Entropy of a three-colour vertex model on the square lattice

Each edge of the infinite square lattice has one of the colours a, b, c. Counting the distinct colours on its four edges, a vertex has Boltzmann weight 1 with one colour or two colours; and is otherwise forbidden. Bound κ = lim Z^(1/N), where Z sums these weights on a rectangle of N vertices, with the outgoing edges free. The entropy per vertex is ln κ.

Bounds are rounded outwards (lower ones down, upper ones up). Gaps and percentages come from the printed numbers.

Let λₙ and μₙ be the growth factors of Z per row on an open strip and on a cylinder, with rows of n vertices. Building Z column by column instead uses a matrix S that is symmetric, because the weights are mirror symmetric. Rayleigh's principle for S, with half of a strip as trial vector, gives κ^(n−m) ≥ λₙ/λₘ for even m < n, and tr Sⁿ gives κⁿ ≤ μₙ for even n (Calkin–Wilf).

Each growth factor is the top eigenvalue of a transfer matrix T, in which a row stands for the n edges that lead to the next. Rows equivalent under spatial symmetry or any permutation of the states form one class. Entry (i, j) sums the weights of all rows of class j that can follow one of class i. Rows that are forbidden, or that nothing can follow, are left out.

With no vertices a row is one free edge, so λ₀ = 3.
Strip of 1, on a alone: λ₁ = 15.
Strip of 2, on aa, ab: T = [33 48; 24 48], so λ₂ = (81 + 3√537)/2 ≈ 75.260.
Cylinder of 2, joined both ways round, on aa, ab: T = [15 18; 9 15], so μ₂ = 15 + 9√2 ≈ 27.728.
Strip of 3, on aaa, aab, aba, abc: T = [73 208 90 64; 52 184 78 76; 45 156 85 68; 32 152 68 84] maps (45, 40, 36, 34) to (17021, 15092, 13637, 12824), so 12824/34 ≤ λ₃ ≤ 13637/36. Numerically, λ₃ ≈ 377.72.
Cylinder of 3, on aaa, aab, abc: T = [31 114 18; 19 89 22; 9 66 25] has the characteristic factor x³ − 145x² + 1979x − 539, so μ₃ ≈ 129.78.
Strip of 4, on aaaa, aaab, aaba, aabb, aabc, abab, abac, abba, abbc, abca: T = [163 456 400 224 272 168 224 188 144 98; 114 404 308 168 269 150 247 168 166 100; 100 308 333 170 262 142 230 140 112 117; 112 336 340 239 344 130 246 124 121 120; 68 269 262 172 321 106 257 110 135 124; 84 300 284 130 212 158 236 136 116 96; 56 247 230 123 257 118 251 114 132 116; 94 336 280 124 220 136 228 194 156 128; 72 332 224 121 270 116 264 156 193 112; 49 200 234 120 248 96 232 128 112 153] maps (26, 23, 21, 23, 20, 19, 18, 21, 20, 17) to (49436, 43812, 39834, 44119, 37591, 36336, 33702, 39362, 38391, 32037), so 33702/18 ≤ λ₄ ≤ 38391/20. Numerically, λ₄ ≈ 1895.7.
Cylinder of 4, on aaaa, aaab, aabb, aabc, abab, abac: T = [67 328 160 160 66 68; 41 243 116 162 53 75; 40 232 124 176 48 76; 20 162 88 181 33 80; 33 212 96 132 55 72; 17 150 76 160 36 77] maps (35, 28, 28, 22, 24, 20) to (22473, 17823, 17912, 14074, 15443, 12847), so 17823/28 ≤ μ₄ ≤ 15443/24. Numerically, μ₄ ≈ 639.23.

Each eigenvalue lies between a Rayleigh quotient and the largest ratio (Tv)ᵢ/vᵢ of a positive vector (Collatz–Wielandt), and what follows uses those enclosures unrounded, or the exact values. The table skips some odd n, takes the best m, and gives the least gap so far in ln κ over the entropy, Δ ≈ 1.61 per vertex.
n | m | κ ≥ | κ ≤ | gap/Δ | time
1 | 0 | 5.0000 | – | – | <0.01 s
2 | 0 | 5.0086 | 5.2658 | 3.1% | <0.01 s
3 | 2 | 5.0188 | – | 3.0% | <0.01 s
4 | 2 | 5.0188 | 5.0283 | 0.12% | <0.01 s
5 | 4 | 5.0189 | – | 0.12% | <0.01 s
6 | 4 | 5.01898 | 5.01953 | 0.0068% | <0.01 s
8 | 6 | 5.018986 | 5.019026 | 0.00050% | 0.1 s
10 | 8 | 5.0189865 | 5.0189898 | 4.1×10⁻⁵% | 1 s
12 | 10 | 5.01898653 | 5.01898681 | 3.5×10⁻⁶% | 17 s

Altogether 1.613228026 ≤ ln κ ≤ 1.613228083. Averaging each vertex weight independently, like Pauling, gives κ ≈ 9 × 45/81 = 5.0000, whose logarithm lies 0.24% of Δ below the lower bound.